Extended Bose–Hubbard model on the honeycomb lattice at fixed chemical potential: moment bootstrap

Each site of the infinite honeycomb lattice holds any number of bosons, n = b†b. A site has 3 neighbours.
H = −Σ_⟨ij⟩ (b_i†b_j + h.c.) + 3 Σ_⟨ij⟩ n_i n_j + 5 Σ n_i(n_i − 1) − 7 Σ n_i.
Bound e, the lowest energy per site over all particle numbers.

Bounds and proved ranges are rounded outwards (lower ends down, upper ends up). Gaps come from the rounded bounds.

For a first lower bound, dropping (b_i − b_j)†(b_i − b_j) ≥ 0 and n_i n_j ≥ 0 from every bond leaves 5n(n − 1) − 10n on each site. For n = 0, 1, 2, … this convex function starts 0, −10, −10, 0, so e ≥ −10.

Trial states give the upper bounds −3.74 from a mean-field product with ⟨n⟩ = 0.33 to 1.02 and |⟨b⟩| = 0.54 to 0.66; −3.93 from a product of clusters of 4 sites.

The bootstrap works with the moments of a large periodic lattice's ground state, which stays a ground state when averaged over the space group, complex conjugation and the global phase. Let 1 be a neighbour of site 0, and average over the choices. Then
e = −7⟨n⟩ + 5⟨b†²b²⟩ − 3⟨b₀†b₁⟩ + (9/2)⟨n₀n₁⟩.
Minimizing this under constraints that the ground state obeys gives a lower bound. For any operators O, the matrix ⟨O†O′⟩ is positive (positivity), and ⟨[H, O]⟩ = 0 (stationarity). As no O can lower the energy, the matrix G(O, O′) = ½⟨O†[H, O′] + O′†[H, O]⟩ is positive too (stability). For example,
G(b, b) = 7⟨n⟩ − 10⟨b†²b²⟩ + 3⟨b₀†b₁⟩ − 9⟨n₀n₁⟩
G(b†, b†) = −7 + 22⟨n⟩ + 10⟨b†²b²⟩ − 3⟨b₀†b₁⟩ + 9⟨n₀n₁⟩
G(n, n) = 3⟨b₀†b₁⟩
G(b², b²) = 4⟨b†²b²⟩ − 20⟨b†³b³⟩ + 6⟨b₀†²b₀b₁⟩ − 18⟨b₀†²b₁†b₀²b₁⟩
G(b†b², b†b²) = −3⟨b†²b²⟩ − 23⟨b†³b³⟩ − 10⟨b†⁴b⁴⟩ + 6⟨b₀†²b₀b₁⟩ − 9⟨b₀†²b₁†b₀²b₁⟩ + 3⟨b₀†³b₀²b₁⟩ − 9⟨b₀†³b₁†b₀³b₁⟩
G(b†², b†²) = −8 + 140⟨n⟩ + 116⟨b†²b²⟩ + 20⟨b†³b³⟩ − 12⟨b₀†b₁⟩ + 72⟨n₀n₁⟩ − 6⟨b₀†²b₀b₁⟩ + 18⟨b₀†²b₁†b₀²b₁⟩
G(b, b†b²) = −3⟨b†²b²⟩ − 10⟨b†³b³⟩ + 3⟨b₀†²b₀b₁⟩ − 9⟨b₀†²b₁†b₀²b₁⟩

The first rung is positivity for the operators 1, b₀², b₀³, and b, b† and n on site 0 and its 3 neighbours. Later rungs add stationarity and stability, which grow with the moments in use, and these groups of operators with their adjoints (not counting any that the first rung has):
hops (24 operators): b_i†b_j, n_j on bonds with an end within one step
far (30 operators): b within three steps
two-step (18 operators): b_i†b_k for two-step paths that contain site 0
cubics (104 operators): b_i, n_i b_i, n_i b_j, b_i†b_j² on the hops' bonds
pairs (37 operators): b_i², b_i b_j there
quartics (55 operators): b_i†²b_i², b_i†²b_i b_j, n_i n_j there
integers: ⟨O†(n₀ − m)(n₀ − m − 1)O′⟩ is positive, for m = 0…3 and O of degree 2 or less
Each dual certificate is checked in interval arithmetic. Its residual is controlled by a priori bounds ⟨b†ᵏbᵏ⟩ ≤ 2.0, 2.0, 1.3, 0.77, … for k = 1, 2, …, which follow from G(bᵏ, bᵏ) ≥ 0.

Each row keeps the earlier constraints. Where there was a choice, the first column shows the gap that each candidate would leave, and the best was taken. Gaps to −3.93 are relative to the size of the best trial state's hopping energy, which is 1.51.
gap if added | added | moments | largest matrix | e ≥ | gap | seconds (other candidates excluded)
– | first rung | 7 | 5 | −5.85 | 127% | 0.02
– | stationarity and stability | 15 | 5 | −5.85 | 127% | 0.02
hops 42%, far 127%, two-step 85%, cubics 63%, pairs 127%, quartics 126%, integers 127% | hops | 159 | 29 | −4.57 | 42% | 0.08
far 42%, two-step 40%, cubics 36%, pairs 38%, quartics 37%, integers 42% | cubics | 274 | 56 | −4.48 | 36% | 0.2
far 36%, two-step 35%, pairs 35%, quartics 32%, integers 34% | quartics | 1637 | 84 | −4.41 | 32% | 9
far 31%, two-step 30%, pairs 31%, integers 30% | two-step | 1910 | 102 | −4.38 | 30% | 13
far 29%, pairs 30%, integers 28% | integers | 1983 | 102 | −4.35 | 28% | 17
far 28%, pairs 28% | far | 2164 | 102 | −4.35 | 28% | 24
– | pairs | 2284 | 102 | −4.34 | 27% | 24
The last rung has 113 stationarity equations. Its gap is 37% without hops, 35% without stability, 34%* without quartics, 29% without two-step, 29% without integers, 28% without cubics, 28% without stationarity, 28% without far and 28% without pairs. An asterisk means that the solver stalled short of the optimum, and the entry is the best that was certified with those constraints or some of them.

Some optimal moments of the first and last rungs follow. They are uncertified, and quantities at an optimum use their unrounded values. Extremizing a moment on the last rung, with the energy held below the best trial state's, proves a range for it. A dash marks a first-rung moment that isn't in e, or a range that wasn't calculated.
moment | first rung | last rung | proved range
⟨n⟩ | 0.81 | 0.72 | 0.53 to 0.87
⟨b†²b²⟩ | 0.00 | 0.12 | 0.007 to 0.30
⟨b₀†b₁⟩ | 0.81 | 0.54 | 0.20 to 0.64
⟨n₀n₁⟩ | 0.492 | 0.378 | –
⟨b†³b³⟩ | – | 0.007 | –
At the last optimum, G(b, b†b²)² ≤ G(b, b) G(b†b², b†b²) reads 0.106² ≤ 2.01 × 0.364. The density is strictly between 0 and 1, which excludes a Mott insulator of integer filling. In all, −4.34 ≤ e ≤ −3.93. Fitted to the last rung's moments, the operator A ≈ b₀ − 0.22n₀b₀ − 0.57 Σ_j b_j + 0.36n₀ Σ_j b_j + 0.18 Σ_j n_j b_j has ⟨A†A⟩ = 0.068 before rounding, against 0.72 for its first term alone, so its square is a nearly tight constraint.

With stationarity, stability, hops, cubics and quartics added, at other chemical potentials:
coefficient of Σ n | e ≥ | trial state's e | ⟨n⟩
−2 | −1.48 | −1.13 | 0.28 to 0.61
−9/2 | −2.78 | −2.39 | 0.41 to 0.75
−19/2 | −6.38 | −5.89 | 0.66 to 1.01
−12 | −8.68 | −8.19 | 0.80 to 1.14